Effective mass along ∇z from the ground state's density, in a body-centred orthorhombic lattice with space group I2₁2₁2₁

In the infinite continuum, H = −∇² + (∇²√ρ)/√ρ has ground state √ρ, where

ρ = 1 − 0.5 C₁ − 0.35 C₂ − 0.5 C₃
C₁ = sin x cos y
C₂ = sin y cos z
C₃ = cos x sin z

The coordinates are the phases of the reciprocal basis vectors, in which ∇² = ∂x² + 0.75∂y² + 1.25∂z². For small k along ∇z the lowest band is φ|k|². Bound φ = m/m*, which is also a mean-field condensate's superfluid fraction at this density.

Bounds are rounded outwards (lower ones down, upper ones up). Percentages come from the printed numbers.

For periodic u, the state √ρ exp(iκ(z + u)) has energy κ²J, where J = ⟨ρ|∇(z + u)|²⟩ is a mean over the cell. The best u is exact to order κ², so φ = min J/1.25. Subdividing the cell proves 0.29 ≤ ρ ≤ 1.71, so φ ≥ 0.29. By Cauchy–Schwarz, any conserved current also gives a lower bound. A uniform one gives φ ≥ 1/⟨1/ρ⟩ ≥ 0.81, and straight streamlines (Leggett) the mean of each line's harmonic mean, φ ≥ 0.89. At fixed z, ρ averages to 1, so no u(z) improves on φ ≤ 1.

Any u has a residual r = ∇·ρ∇(z + u), and correcting it would lower J by exactly ⟨r (−∇·ρ∇)⁻¹ r⟩. Replacing ρ there by its extremes puts the minimum between J − R/0.29 and J − R/1.71, where R = ⟨r (−∇²)⁻¹ r⟩. These nine waves are needed, with −∇²f = tf:

wave | t | mean square
f₁ = sin y sin z | 2 | 1/4
f₂ = cos x cos z | 2.25 | 1/4
f₃ = cos x sin y | 1.75 | 1/4
f₄ = sin 2z | 5 | 1/2
f₅ = sin x sin 2y sin z | 5.25 | 1/8
f₆ = sin 2x cos y cos z | 6 | 1/8
f₇ = cos x sin y cos 2z | 6.75 | 1/8
f₈ = cos 2y sin 2z | 8 | 1/4
f₉ = cos 2x sin 2z | 9 | 1/4

∇z·∇C₁ = 0, ∇z·∇C₂ = −1.25 f₁ and ∇z·∇C₃ = 1.25 f₂. So u = 0 has r = 0.4375 f₁ − 0.625 f₂ and R = 0.4375²×(1/4)/2 + 0.625²×(1/4)/2.25 ≈ 0.06733, giving 0.814 ≤ φ ≤ 0.969, which gains nothing from below. Next vary u in f₁ and f₂.

−∇·(C₁∇f₁) = (11/8) f₅
−∇·(C₂∇f₁) = (5/8) f₄ − f₈
−∇·(C₃∇f₁) = (3/8) f₃ − (13/8) f₇
−∇·(C₁∇f₂) = (13/8) f₆
−∇·(C₂∇f₂) = (1/2) f₃ + (7/4) f₇
−∇·(C₃∇f₂) = (5/8) f₄ + (9/8) f₉

With coefficients c₁ and c₂, J = 1.25 − 0.21875 c₁ + 0.3125 c₂ + 0.5 c₁² + 0.5625 c₂². Near its minimum, u = 0.22 f₁ − 0.28 f₂ has J ≈ 1.1827 and
r = −0.0025 f₁ + 0.005 f₂ − 0.00775 f₃ − 0.039375 f₄ + 0.15125 f₅ − 0.2275 f₆ − 0.35025 f₇ − 0.077 f₈ − 0.1575 f₉.
Then R ≈ 0.00494 (its largest parts being 46% from f₇, 22% from f₆ and 14% from f₉), so 0.932 ≤ φ ≤ 0.944. The best u has the symmetry of ∇z·∇ρ, and all such waves up to a cutoff give:

symmetrized waves in u | J/1.25 ≤ | φ ≥ | φ ≤ | width/(1 − φ) | time
3 with t ≤ 2.25 | 0.947 | 0.932 | 0.944 | 20% | 1 ms
8 with t ≤ 6 | 0.9447 | 0.9353 | 0.9431 | 13% | 1 ms
22 with t ≤ 12 | 0.94173 | 0.94084 | 0.94158 | 1.3% | 1 ms
51 with t ≤ 21 | 0.94146 | 0.94131 | 0.94144 | 0.22% | 10 ms
119 with t ≤ 36 | 0.9414090 | 0.9414000 | 0.9414075 | 0.013% | 3 ms
264 with t ≤ 63 | 0.94140570 | 0.94140534 | 0.94140564 | 0.00051% | 23 ms

So 1.06224135 ≤ m*/m ≤ 1.06224170. Second order in ρ − 1 gives 1 − 0.06733/1.25, which is provably too high, by about 8.1% of 1 − φ. Along ∇x, φ lies in [0.9307, 0.9308], so that direction is heavier. Along ∇y, φ lies in [0.9586, 0.9587], so that direction is lighter.

Changing the modulation gives:

ρ | second order | certified φ
1 − 0.25 C₁ − 0.175 C₂ − 0.25 C₃ | 0.9865 | [0.9862, 0.9863]
1 − 0.35 C₂ − 0.5 C₃ | 0.9461 | [0.9431, 0.9432]
1 − 0.5 C₁ − 0.5 C₃ | 0.9653 | [0.9629, 0.9630]
1 − 0.5 C₁ − 0.35 C₂ | 0.9809 | [0.9800, 0.9801]